Levels of a potential that changes its power, bounded by its classical partition function

In the continuum in three dimensions, H = −∇² + V(r) (ħ = 1, mass ½), with V(r) = 4(1 + r²)^(3/2). Bound the lowest level E for ℓ = 0, 1, 2, 4, 5, 6 and 10, from integrals of the Boltzmann factor e^(−tV). Errors, in brackets, are relative to the kinetic energy.

Bounds are rounded outwards (lower ones down, upper ones up). Errors come from the printed numbers, unless stated otherwise.

Dividing out r^ℓ makes each of these levels a ground state in D = 3 + 2ℓ dimensions. There the classical partition function is Z = cJ/t^(D/2), with J = ∫r^(D−1) e^(−tV) dr and c = 2^(1−D)/Γ(D/2). Golden–Thompson gives e^(−tE) ≤ Z for every t (Symanzik's bound). One can instead bound the kinetic energy by the density's entropy (log-Sobolev), and then use Gibbs' variational principle. That raises the bound to E ≥ (D ln(e/2) − ln Z)/t, which is exact for an oscillator. For comparison, Hardy's inequality gives E ≥ min[V + 0.25(D − 2)²/r²]. From above, ψ = e^(−tV/2) has the energy ⟨V⟩ + 0.25t²⟨V′²⟩, where V′ = 12r√(1 + r²). Integrals are enclosed in interval arithmetic, and errors are measured from the middle of a validated node count's interval.

For ℓ = 0, D = 3, c = 1/(2√π) and 12.0250 < E < 12.0251, with a kinetic energy near 4.27.
- Hardy's inequality gives the minimum of V + 0.25/r², at r ≈ 0.44, so E ≥ 6.5 (129%).
- Symanzik, at t = 0.49: J ≈ 0.01003 and ln Z ≈ −4.798, so E ≥ 9.79 (52%).
- Log-Sobolev, at t = 0.35: J ≈ 0.027519, so tE is at least about 0.9206 + 3.2837, and E ≥ 12.012 (0.31%). Numerically, Gibbs' step causes 73% of the unrounded error.
- The trial state, at t = 0.35: ⟨V⟩ ≈ 7.7712 and ⟨V′²⟩ ≈ 140.173, so E ≤ 12.064 (0.91%).

The log-Sobolev bound in the other sectors:
ℓ | c | t | J | ln Z | lower
1 | 1/(12√π) | 0.34 | 0.016226 | −4.4814 | 17.693 (0.30%)
2 | 1/(120√π) | 0.33 | 0.015630 | −5.6381 | 23.594 (0.28%)
4 | 1/(30240√π) | 0.31 | 0.036134 | −7.7683 | 35.947 (0.25%)
5 | 1/(665280√π) | 0.305 | 0.069320 | −8.9310 | 42.360 (0.23%)
6 | 1/(17297280√π) | 0.3 | 0.15534 | −10.0708 | 48.911 (0.22%)
10 | 1/(28158588057600√π) | 0.28 | 13.413 | −14.3059 | 76.298 (0.17%)

The other two lower bounds, the trial state's upper bound, and the true level with its uncertified kinetic energy:
ℓ | Hardy | Symanzik | trial state | E between | ⟨T⟩
1 | 11.80 (80%) | 13.85 (52%) | 17.781 (0.89%) | 17.7148 and 17.7149 | 7.40
2 | 17.4 (58%) | 18.0 (53%) | 23.715 (0.85%) | 23.6242 and 23.6243 | 10.7
4 | 29.3 (38%) | 26.8 (52%) | 36.13 (0.78%) | 35.9911 and 35.9912 | 17.7
5 | 35.5 (32%) | 31.3 (52%) | 42.56 (0.71%) | 42.4096 and 42.4097 | 21.3
6 | 41.9 (28%) | 35.9 (52%) | 49.13 (0.65%) | 48.9657 and 48.9658 | 25.1
10 | 68.7 (19%) | 55.1 (52%) | 76.58 (0.52%) | 76.3691 and 76.3692 | 40.9

Hardy beats Symanzik for ℓ = 4, 5, 6 and 10, but never beats log-Sobolev here.